Local energies for the spin-1/2 XXZ model on a graph of six sites and six bonds

The bonds ⟨ij⟩ are 1–2, 2–3, 2–4, 2–5, 4–5, 5–6. H = Σ J [Δ SᵢᶻSⱼᶻ − SᵢˣSⱼˣ − SᵢʸSⱼʸ], in the sector whose total Sᶻ is N below its maximum. Enclose the lowest eigenvalue E₀ for
  (a) N = 3; J = 8 on 2–4, 2–5 and 4 elsewhere; Δ = 1/2
  (b) N = 3; J = 4; Δ = 2

Bounds are rounded outwards (lower ones down, upper ones up). Percentages come from the rounded numbers as printed.

(a) No off-diagonal element is positive, so by Perron–Frobenius some ground state is nonnegative and has every symmetry. Up to the site permutation (1 3), and flipping all spins, the amplitudes (with their weights) are ψ₁ on ↓↓↓↑↑↑ (2), ψ₂ on ↓↓↑↓↑↑ (4), ψ₃ on ↓↓↑↑↓↑ (4), ψ₄ on ↓↓↑↑↑↓ (4), ψ₅ on ↓↑↓↓↑↑ (2), ψ₆ on ↓↑↓↑↓↑ (2), ψ₇ on ↓↑↓↑↑↓ (2). The weight w counts the configurations that share an amplitude. H is symmetric for the squared norm Σ wψ², and ⟨H⟩ = Σ wψ(Hψ)/Σ wψ². On the amplitudes, H acts as
  (Hψ)₁ = −4ψ₅ − 4ψ₆
  (Hψ)₂ = −2ψ₃ − 4ψ₄ − 2ψ₅
  (Hψ)₃ = −2ψ₂ − ψ₃ − 6ψ₄ − 2ψ₆
  (Hψ)₄ = −4ψ₂ − 6ψ₃ − 2ψ₄ − 2ψ₇
  (Hψ)₅ = −4ψ₁ − 4ψ₂ − ψ₅ − 2ψ₆
  (Hψ)₆ = −4ψ₁ − 4ψ₃ − 2ψ₅ − 2ψ₆ − 2ψ₇
  (Hψ)₇ = −4ψ₄ − 2ψ₆ + ψ₇
The row sums are −8, −8, −11, −14, −11, −14, −5, so E₀ ≥ −14 (Gershgorin).

For any positive ψ, the lowest level is a weighted average of the entry-by-entry ratios Hψ/ψ, as the overlap of ψ with that nonnegative ground state shows. So the least ratio is a lower bound (Barta), while ⟨H⟩ is an upper bound. ψ = (4, 4, 6, 6, 5, 6, 3) gives Hψ = (−44, −46, −62, −70, −49, −68, −33), with ratios of about −11, −11.5, −10.33, −11.67, −9.8, −11.33, −11. The least gives E₀ ≥ −35/3 ≥ −11.6667, and ⟨H⟩ = (−352 − 736 − 1488 − 1680 − 490 − 816 − 198)/(32 + 64 + 144 + 144 + 50 + 72 + 18) = −1440/131 ≤ −10.9923.

ψ = (8, 8, 11, 12, 9, 12, 6) gives Hψ = (−84, −88, −123, −134, −97, −130, −66), with ratios of about −10.5, −11, −11.18, −11.17, −10.78, −10.83, −11. The least gives E₀ ≥ −123/11 ≥ −11.1819, and ⟨H⟩ = (−1344 − 2816 − 5412 − 6432 − 1746 − 3120 − 792)/(128 + 256 + 484 + 576 + 162 + 288 + 72) ≤ −11.0183.

ψ = (52, 58, 81, 89, 61, 82, 44) gives Hψ = (−572, −640, −895, −984, −665, −906, −476), with ratios of about −11, −11.03, −11.05, −11.06, −10.90, −11.05, −10.82. The least gives E₀ ≥ −984/89 ≥ −11.0562, and ⟨H⟩ = (−59488 − 148480 − 289980 − 350304 − 81130 − 148584 − 41888)/(5408 + 13456 + 26244 + 31684 + 7442 + 13448 + 3872) ≤ −11.0271.

Hence −11.0562 ≤ E₀ ≤ −11.0271, a gap of 0.32% of the trial energy's depth below the best unsymmetrized configuration (at −2). Numerically (uncertified) E₀ ≈ −11.0275, so the lower bound has 99% of the slack.

(b) Now
  (Hψ)₁ = 4ψ₁ − 2ψ₅ − 2ψ₆
  (Hψ)₂ = −2ψ₃ − 2ψ₄ − 2ψ₅
  (Hψ)₃ = −2ψ₂ − 4ψ₃ − 4ψ₄ − 2ψ₆
  (Hψ)₄ = −2ψ₂ − 4ψ₃ − 4ψ₄ − 2ψ₇
  (Hψ)₅ = −2ψ₁ − 4ψ₂ − 4ψ₅ − 2ψ₆
  (Hψ)₆ = −2ψ₁ − 4ψ₃ − 2ψ₅ − 8ψ₆ − 2ψ₇
  (Hψ)₇ = −4ψ₄ − 2ψ₆
The row sums are 0, −6, −12, −12, −12, −18, −6, so E₀ ≥ −18.

ψ = (1, 2, 3, 3, 3, 5, 2) gives Hψ = (−12, −18, −38, −32, −32, −64, −22), with ratios of about −12, −9, −12.67, −10.67, −10.67, −12.8, −11. The least gives E₀ ≥ −64/5 = −12.8, and ⟨H⟩ = (−24 − 144 − 456 − 384 − 192 − 640 − 88)/(2 + 16 + 36 + 36 + 18 + 50 + 8) = −964/83 ≤ −11.6144.

ψ = (3, 4, 9, 7, 7, 17, 6) gives Hψ = (−36, −46, −106, −84, −84, −204, −62), with ratios of about −12, −11.5, −11.78, −12, −12, −12, −10.33. The least gives E₀ ≥ −12, and ⟨H⟩ = (−216 − 736 − 3816 − 2352 − 1176 − 6936 − 744)/(18 + 64 + 324 + 196 + 98 + 578 + 72) = −7988/675 ≤ −11.8340.

ψ = (14, 17, 39, 30, 32, 76, 23) gives Hψ = (−160, −202, −462, −356, −376, −902, −272), with ratios of about −11.43, −11.88, −11.85, −11.87, −11.75, −11.87, −11.83. The least gives E₀ ≥ −202/17 ≥ −11.8824, and ⟨H⟩ = (−4480 − 13736 − 72072 − 42720 − 24064 − 137104 − 12512)/(392 + 1156 + 6084 + 3600 + 2048 + 11552 + 1058) ≤ −11.8458.

Hence −11.8824 ≤ E₀ ≤ −11.8458, a gap of 0.95% of the trial energy's depth below the best unsymmetrized configuration (at −8). Numerically E₀ ≈ −11.8461, so the lower bound has over 99% of the slack.